Lowest level of a polyomino of 16 squares with repulsive and attractive walls

· A B · · ·
· C D E F G
H I J K L M
N · · O P ·

In the union of these 16 unit squares, a particle has the energy ∫|∇ψ|² + ∮αψ², so that ∂ψ/∂n + αψ = 0 on the boundary. Here α = −0.5 along the bottom of OP; and α = 0.5 on every other wall. Bound the lowest eigenvalue λ, in the continuum, and decide its sign. Which shared edges matter most to the lower bound?

Bounds are rounded outwards (lower ones down, upper ones up). Gaps and losses come from the printed numbers.

A constant ψ gives λ ≤ (0.5×20 − 0.5×2)/16 = 9/16. Along a straight run of squares, the energy per unit probability is at least the lowest level of an interval with the same length and end coefficients.

direction | runs | length | α at the ends | level ≥
along x | AB, OP | 2 | 0.5, 0.5 | 0.4267
along x | CDEFG | 5 | 0.5, 0.5 | 0.1386
along x | HIJKLM | 6 | 0.5, 0.5 | 0.1085
along x | N | 1 | 0.5, 0.5 | 0.9219
along y | ACI, BDJ | 3 | 0.5, 0.5 | 0.2644
along y | EKO, FLP | 3 | −0.5, 0.5 | −0.25
along y | GM, HN | 2 | 0.5, 0.5 | 0.4267

No square's two runs are cheaper than K's, so slicing gives λ ≥ −0.1415.

From above, try a piecewise bilinear ψ with these corner values:

 ·  2  2  2  ·  ·  ·
 ·  3  4  4  5  5  3
 1  2  5  7  8  7  5
 1  2  4  9 13  9  4
 1  1  · 16 20 16  ·

Summed over A to P, ∫|∇ψ|² = (16 + 24 + 28 + 34 + 60 + 40 + 48 + 6 + 40 + 84 + 120 + 120 + 84 + 4 + 390 + 390)/6 = 248 and ∫ψ² = (280 + 336 + 454 + 916 + 1326 + 1426 + 924 + 84 + 400 + 1446 + 3138 + 3138 + 1446 + 58 + 7764 + 7764)/36 = 2575/3. The integral of ψ² is 1952/3 where α = −0.5 and 1664/3 where α = 0.5. So λ ≤ 24/103 ≤ 0.2331.

Hersch's method gives each shared edge its own number p, and adds p∫ψ² over that edge to the energy on one side and −p∫ψ² on the other, which changes nothing in total. Each square then separates into intervals with these Robin coefficients at their ends (α at walls), and λ is at least the lowest square's level. The table gives each interval's two coefficients and its ground state, with rounded constants and coordinates measured within the square, and adds up the exact levels, each rounded down.

square | x ends: ground state | y ends: ground state | level ≥
A | (0.5, −0.22): cos(0.394x − 0.90) | (−0.309, 0.5): sin(0.185(1−y) + 0.35) | 0.1553 + 0.0343 = 0.1896
B | (0.22, 0.5): cos(0.814x − 0.26) | (−0.635, 0.5): cosh(0.688(1−y) + 0.92) | 0.6632 − 0.4732 = 0.1900
C | (0.5, −0.427): sinh(0.370x + 0.95) | (0.044, 0.309): cos(0.572y − 0.077) | −0.1372 + 0.3272 = 0.1900
D | (0.427, −0.298): sin(0.0410x + 0.096) | (−0.259, 0.635): cos(0.433y + 0.54) | 0.0016 + 0.1877 = 0.1893
E | (0.298, −0.009): cos(0.511x − 0.53) | (−0.383, 0.5): sinh(0.268(1−y) + 0.60) | 0.2607 − 0.0718 = 0.1889
F | (0.009, 0.261): cos(0.500x − 0.018) | (−0.375, 0.5): sinh(0.245(1−y) + 0.54) | 0.2495 − 0.0601 = 0.1894
G | (−0.261, 0.5): sin(0.317(1−x) + 0.56) | (−0.269, 0.5): sin(0.299(1−y) + 0.54) | 0.1004 + 0.0895 = 0.1899
H | (0.5, −0.889): cosh(0.974x + 0.57) | (0.778, 0.5): cos(1.07y − 0.63) | −0.9495 + 1.1399 = 0.1904
I | (0.889, −0.579): sinh(0.431x + 0.53) | (0.5, −0.044): cos(0.613y − 0.68) | −0.1858 + 0.3754 = 0.1896
J | (0.579, −0.681): cosh(0.716x + 1.1) | (0.5, 0.259): cos(0.838y − 0.54) | −0.5132 + 0.7019 = 0.1887
K | (0.681, −0.004): cos(0.739x − 0.74) | (−0.523, 0.383): cosh(0.597(1−y) + 0.76) | 0.5462 − 0.3566 = 0.1896
L | (0.004, 0.663): cos(0.738x − 0.0054) | (−0.519, 0.375): cosh(0.596(1−y) + 0.74) | 0.5440 − 0.3553 = 0.1887
M | (−0.663, 0.5): cosh(0.722(1−x) + 0.85) | (0.5, 0.269): cos(0.844y − 0.54) | −0.5220 + 0.7117 = 0.1897
N | (0.5, 0.5): cos(0.960x − 0.48) | (0.5, −0.778): cosh(0.855y + 0.67) | 0.9219 − 0.7318 = 0.1901
O | (0.5, −0.001): cos(0.652x − 0.65) | (−0.5, 0.523): sinh(0.487(1−y) + 1.7) | 0.4256 − 0.2368 = 0.1888
P | (0.001, 0.5): cos(0.654x − 0.0015) | (−0.5, 0.519): sinh(0.489(1−y) + 1.8) | 0.4279 − 0.2391 = 0.1888

Hence λ ≥ 0.1887, set by J and L. Subdividing tightens this. Each row below uses the optimal p on its grid for the lower bound, and Rayleigh–Ritz with piecewise biquadratic functions for the upper one. The best trial state's kinetic energy is 0.322. Graded parts grow as 1:3:5:… from both ends.

parts per side | numbers p | functions | lower | upper | gap/kinetic energy | time
1 | 21 | 87 | 0.1891 | 0.2012 | 3.8% | 9 ms
2 equal | 106 | 301 | 0.1945 | 0.1996 | 1.6% | 20 ms
4 graded | 468 | 1113 | 0.1973 | 0.1989 | 0.50% | 50 ms
8 graded | 1960 | 4273 | 0.19830 | 0.19870 | 0.12% | 0.2 s
16 graded | 8016 | 16737 | 0.198572 | 0.198673 | 0.031% | 0.9 s

The attraction is too weak to pull λ below zero, which the printed certificate is the first to prove.

The undivided squares give 0.1891 with optimal p. Here one edge at a time is held at p = 0, a plain Neumann cut, and the others are re-optimized.

edge | size of its best p | λ ≥ | loss
K–O | 0.52 | 0.0990 | 0.0901
L–P | 0.52 | 0.1006 | 0.0885
J–K | 0.68 | 0.1396 | 0.0495
L–M | 0.66 | 0.1414 | 0.0477
E–K | 0.38 | 0.1764 | 0.0127
F–L | 0.38 | 0.1766 | 0.0125
B–D | 0.64 | 0.1789 | 0.0102
I–J | 0.58 | 0.1789 | 0.0102
H–I | 0.89 | 0.1814 | 0.0077
D–E | 0.30 | 0.1838 | 0.0053
G–M | 0.27 | 0.1843 | 0.0048
F–G | 0.26 | 0.1847 | 0.0044
C–D | 0.43 | 0.1848 | 0.0043
D–J | 0.26 | 0.1858 | 0.0033

No other edge costs more than the last row. The largest p, 0.89 at H–I, isn't the most needed: its two squares hold 1.4% of the best trial state, and those of K–O hold 37%.